N–H stretches of nitramide with 2 quanta

In nitramide (SMILES N[N+](=O)[O-]), take 2 N–H bonds that share their N atom, and no other motion. With Δrᵢ a bond's extension and Morse parameters a = 2.12 Å⁻¹, let xᵢ = aᵢΔrᵢ ∈ ℝ, pᵢ = −i∂/∂xᵢ and yᵢ = 1 − exp(−xᵢ). Masses, angles and B3LYP/def2-SVP force constants, rounded, give in cm⁻¹

H = 80.6(p₁² + p₂²) − 5.05p₁p₂ + 40600(y₁² + y₂²) − 790y₁y₂.

With eigenvalues E₀ ≤ E₁ ≤ … counted by multiplicity, enclose the cluster E₃ to E₅, in which the bonds share 2 quanta. All claims are about this model, not about experiment.

Bounds, including derived ones and the highest Ritz value, are rounded outwards (lower ones down, upper ones up), and the fraction paid for each cross term is rounded up. Percentages come from the printed numbers.

Uncoupled, the Morse levels are 3617.933(v + ½) − 80.6(v + ½)². In products of those states the cluster's diagonal energies are 10327.9 for |20⟩, |02⟩; 10487.6 for |11⟩. Moving one quantum gives elements such as ⟨20|H|11⟩ = −94.5; for harmonic bonds 1 and 2 with a single quantum it would be −2.525·22.44 − 395/22.44 = −74.3, where 22.44 is √(40600/80.6). The eigenvalues of this block are the usual local-mode estimate, and are not bounds.

To count levels, pay for each cross term out of its two squares (2|ab| ≤ a² + b²). That leaves 0.968 of the pᵢ² terms and 0.99 of the yᵢ² terms, so H is at least a sum of Morse oscillators with levels 3541.733(v + ½) − 78.0208(v + ½)². It gives E₃ ≥ 10118, which is 131 too low. But it has just 6 states with at most 2 quanta, and the lowest of the others, |03⟩, proves E₆ ≥ 13191.6.

That is 2629 above the highest Ritz value in those 6 products, 10562.91, so Temple's inequality, with that Ritz vector's variance, gives E₅ ≥ 10560.79. For the other levels it would divide by spacings inside the cluster. Lehmann's method needs only the outer gap: if (H − λ)(H − 13191.6) is negative on a j-dimensional space, then E_(6−j) > λ. The table gives the distance between Lehmann's and Ritz's bounds before rounding, for three levels and for the widest in the cluster, which is also given relative to the cluster's spread of 313.

quanta in the basis | functions | E₀ | E₃ | E₅ | widest | widest/spread | time
≤ 2 | 6 | 0.013 | 1.6 | 2.1 | 2.1 | 0.67% | 20 ms
≤ 4 | 15 | 0.00010 | 0.31 | 0.11 | 0.31 | 0.099% | 20 ms
≤ 6 | 28 | 1.7×10⁻⁶ | 0.0053 | 0.0018 | 0.0053 | 0.0017% | 30 ms
≤ 8 | 45 | 1.2×10⁻⁷ | 0.00014 | 5.5×10⁻⁵ | 0.00014 | 4.5×10⁻⁵% | 30 ms

The best enclosures are 3577.03242 ≤ E₀ ≤ 3577.03243 and the following. The last column is the Ritz state's weight on products with all quanta in one bond, uncertified.

level | enclosure | block's eigenvalue | which is | weight
E₃ | [10249.0650, 10249.0653] | 10249.729 | too high | 0.76
E₄ | [10330.1393, 10330.1395] | 10331.017 | too high | 1.00
E₅ | [10561.8661, 10561.8662] | 10562.702 | too high | 0.24

The same calculation encloses the lower clusters. The lowest 2 levels of a cluster span [138.65, 138.66] with 1 quantum and [81.074, 81.075] with 2. So for these N–H bonds the span provably shrinks from 1 to 2 quanta.

Gaps and ratios use the printed bounds unless stated. Intermediate decimals and uncertified values are each rounded from full precision.